An acceptor in a cubic valence band

The Luttinger parameters are γ₁ = 1, γ₂ = 0.3 and γ₃ = 0.4. With spin-3/2 matrices J, in effective atomic units, H = 0.875p² − 0.3Σ_a p_a²J_a² − 0.4Σ_(a<b) p_ap_b(J_aJ_b + J_bJ_a) − 1/r. Enclose E, the lowest level with F_z = L_z + J_z ≡ 3/2 mod 4 and odd parity, in the 3D continuum.

Bounds, including intermediate ones, are rounded outwards (lower ones down, upper ones up). Gaps and percentages come from the printed numbers.

The bands' inverse masses are 0.4 and 1.6 along [001], and 0.2 and 1.8 along [111]. The kinetic energy is ½p·Gp for a 12×12 matrix G, whose symmetric choice has eigenvalues −0.4485 (×4), 1.249 (×4), 1.6 (×2) and 2.8 (×2). The momenta commute, so 0.37iε_abc J_c + 0.13iε_abc J_c³ can be added to G_ab for free, which makes them 0.1957 (×4), 0.2080 (×4), 0.80125 (×2) and 4.39125 (×2).

The kinetic energy is at least 0.0975p², and the sector's lowest Coulomb level has n = 2, so E ≥ −1/(2·0.195·2²) ≥ −0.6411. From above, the trial function r e^(−λr) with nℓ, m, spin = 2p, 0, 3/2 has ⟨H⟩ = 0.38λ² − 0.5λ, and λ = 0.66 gives E ≤ −0.1644.

To prove E ≥ ε, show that H − ε has no negative eigenvalue. For a share t of the kinetic energy, write H − ε = [t(p² + λ²)/2 − 1/r] + W. The bracket is diagonal in the Sturmians, which are Coulomb functions with the common exponent λ and ⟨1/r⟩ = 1. Its entries are tλn − 1, with n = radial nodes + ℓ + 1, so only the first few are negative. W is a sum of squares ‖Xψ‖². Projecting each Xψ on a few Sturmians can only lower it, and leaves a finite matrix (Bazley–Fox).

Now every square is projected on n ≤ N + 1 and ℓ ≤ max ℓ + 1. The upper bound is Rayleigh–Ritz's on n ≤ N, with its own λ, and both are checked in interval arithmetic.
N | max ℓ | functions | λ | t | lower | upper | gap/binding | seconds, given λ
2 | 1 | 3 | 2.2 | 0.19 | −0.485 | −0.29 | 0.45 | 0.04
3 | 2 | 6 | 2.2 | 0.19 | −0.475 | −0.29 | 0.43 | 0.04
4 | 3 | 16 | 2.2 | 0.18 | −0.4399 | −0.417 | 0.053 | 0.04
6 | 5 | 47 | 2.5 | 0.13 | −0.4342 | −0.4308 | 0.0079 | 0.07
8 | 6 | 89 | 3 | 0.096 | −0.43328 | −0.4315 | 0.0041 | 0.08
11 | 7 | 212 | 3 | 0.096 | −0.432772 | −0.43257 | 4.7e-4 | 0.1
15 | 8 | 356 | 3 | 0.096 | −0.432725 | −0.432619 | 2.4e-4 | 0.3
19 | 9 | 690 | 4 | 0.054 | −0.432691 | −0.432678 | 3.0e-5 | 1
The binding energy obeys 0.432678 ≤ −E ≤ 0.432691, and relative gaps use its lower end. The earlier lower bound falls short of the best upper one by 48% (G's least eigenvalue).

At N = 11 and ε = −0.432772, W = ½p·(G − 0.096)p + 0.000772.

Keeping only the lowest angular momenta, at N = 11 and the same λ, with t searched afresh:
max ℓ | its weight in ψ at N = 19 (uncertified) | lower | upper
1 | 0.9161 | −0.487 | −0.29
3 | 0.0772 | −0.4371 | −0.4249
5 | 0.0063 | −0.43311 | −0.43172

The best Ritz function's moments (uncertified), with the first trial's in brackets, are ⟨1/r⟩ ≈ 0.865 (0.330), ⟨r⟩ ≈ 1.48 (3.79), ⟨p²⟩ ≈ 3.31 (0.436), ⟨J_z⟩ ≈ 0.903 (1.50) and ⟨J_z²⟩ ≈ 1.36 (2.25).

Other levels, bounded the same way:
sector | level | lower | upper | level − E ≥ | ≤
F_z ≡ 3/2 mod 4, even | 1 | −1.0179 | −1.0167 | −0.5853 | −0.5840
F_z ≡ 1/2 mod 4, even | 1 | −1.0179 | −1.0167 | −0.5853 | −0.5840
F_z ≡ 1/2 mod 4, odd | 1 | −0.43272 | −0.43262 | −0.00005 | 0.00008

Varying a factor on γ₂ and γ₃:
factor | binding at least | at most
0.3 | 0.15426 | 0.15427
0.6 | 0.20902 | 0.20904
0.9 | 0.33852 | 0.33855
1 | 0.43267 | 0.43270